Ground-state energy in 16 dimensions of matter with the Gaussian core exp(−5r²)

Identical classical particles lie in 16 dimensions at mean density 1, with the pair energy v(r) = exp(−5r²). Bound e₀, the infimum of the energy per particle e over all periodic configurations, with any cell and any number of particles in it.

Bounds are rounded outwards (lower ones down, upper ones up). Gaps come from the printed bounds.

Write v = s + w with s ≥ 0 and ŵ ≥ 0. This Gaussian has v̂(0) = (π/5)⁸ = 0.02429, less than v(0) = 1, so take s = v and w = 0. Poisson summation gives
e = b + ½ Σ n s(r) + ½ Σ m ŵ(k),
where n is the mean number of partners at distance r, m ≥ 0 is the Bragg intensity at |k| > 0 (1 for each reciprocal vector of a lattice), and transforms use exp(−2πik·x). Both sums are nonnegative, as in Onsager's argument, so e₀ ≥ b = [ŵ(0) − w(0)]/2 = 0.

Crystals, with the nonzero sum taken over all shells and its tail bounded:
crystal | first two r (n) | ½ Σ n s | first two k (m) | e, at most
Barnes–Wall | 1.682 (4320), 2.06 (61440) | 0.0015771 | 1.682 (4320), 2.06 (61440) | 0.001578
D₁₆⁺ | 1.414 (480), 2 (61920) | 0.010960 | 1.414 (480), 2 (61920) | 0.010960
D₁₆ | 1.354 (480), 1.915 (29152) | 0.0251452 | 1.044 (32), 1.477 (480) | 0.025146
D₁₆* | 1.044 (32), 1.477 (480) | 0.0731665 | 1.354 (480), 1.915 (29152) | 0.073167
ℤ¹⁶ | 1 (32), 1.414 (480) | 0.1194194 | 1 (32), 1.414 (480) | 0.119420

The sums can't both be small. For any radial Schwartz function g, Σ n g(r) − Σ m ĝ(k) = ĝ(0) − g(0), so g ≤ s and ĝ ≥ −ŵ give Cohn and Kumar's bound e₀ ≥ b + [ĝ(0) − g(0)]/2. One shell, the same in r and k, satisfies this identity for every cubic in x = πr² times e⁻ˣ if x² − 15x + 45 = 0 and n = m = eˣ/((1/4)x − 1). The larger root is x = 10.85, so r = 1.8588 and n = 30199. A cubic can thus gain at most (30199/2)(3.145×10⁻⁸ + 0), which rounds up to 0.000475. With x = πr² and y = πk², the transform takes x, x², x³ times e⁻ˣ to 8 − y, 72 − 18y + y², 720 − 270y + 30y² − y³ times e⁻ʸ. So
g = (0.00103 + (6.76×10⁻⁵)x + (7.33×10⁻⁵)x² − (6.94×10⁻⁶)x³) e⁻ˣ has
ĝ = (0.0018516 + 0.0004868y − 0.0001349y² + (6.94×10⁻⁶)y³) e⁻ʸ.
Interval arithmetic proves both inequalities for this pair, which gains 0.0004108: e₀ ≥ 0.0004.

Optimized polynomials, verified in the same way. Gaps are relative to the upper bound. The shells (uncertified) are the first with a weight over 0.001 in the relaxed optimum, the cheapest n, m ≥ 0 that obey Poisson's formula to that degree. No configuration need have them.
degree | r (n) | k (m) | lower bound | gap | seconds
3 | 1.859 (3.02×10⁴) | 1.859 (3.02×10⁴) | 0.00047 | 70% | 0.05
7 | 1.778 (1.29×10⁴), 2.381 (1.06×10⁶) | 1.778 (1.29×10⁴), 2.38 (1.06×10⁶) | 0.000882 | 44% | 0.06
11 | 1.753 (9825), 2.288 (4.75×10⁵) | 1.753 (9825), 2.288 (4.75×10⁵) | 0.001045 | 34% | 0.08
19 | 1.741 (8620), 2.243 (3.16×10⁵) | 1.741 (8620), 2.243 (3.16×10⁵) | 0.001124 | 29% | 0.1
31 | 1.739 (8437), 2.235 (292674) | 1.739 (8437), 2.235 (292674) | 0.001130 | 28% | 0.2
So 0.001130 ≤ e₀ ≤ 0.001578.

On the Barnes–Wall crystal, the slack n (s − g)/2 or m (ŵ + ĝ)/2 of the last g is shared as 26.2% at r = 1.682, 29.2% at r = 2.06, 7.1% at r = 2.378, 9.2% at k = 1.682, 19.1% at k = 2.06, 5.9% at k = 2.378 and 3.3% farther out.

With the g of degree 31, Σ n (s − g) is at most twice the gap of 0.000448 in any configuration at least as good as the best crystal here. For r ≤ 1.4, s − g ≥ 3.9×10⁻⁵, so a particle averages at most 23 partners there, where an ideal gas has 51.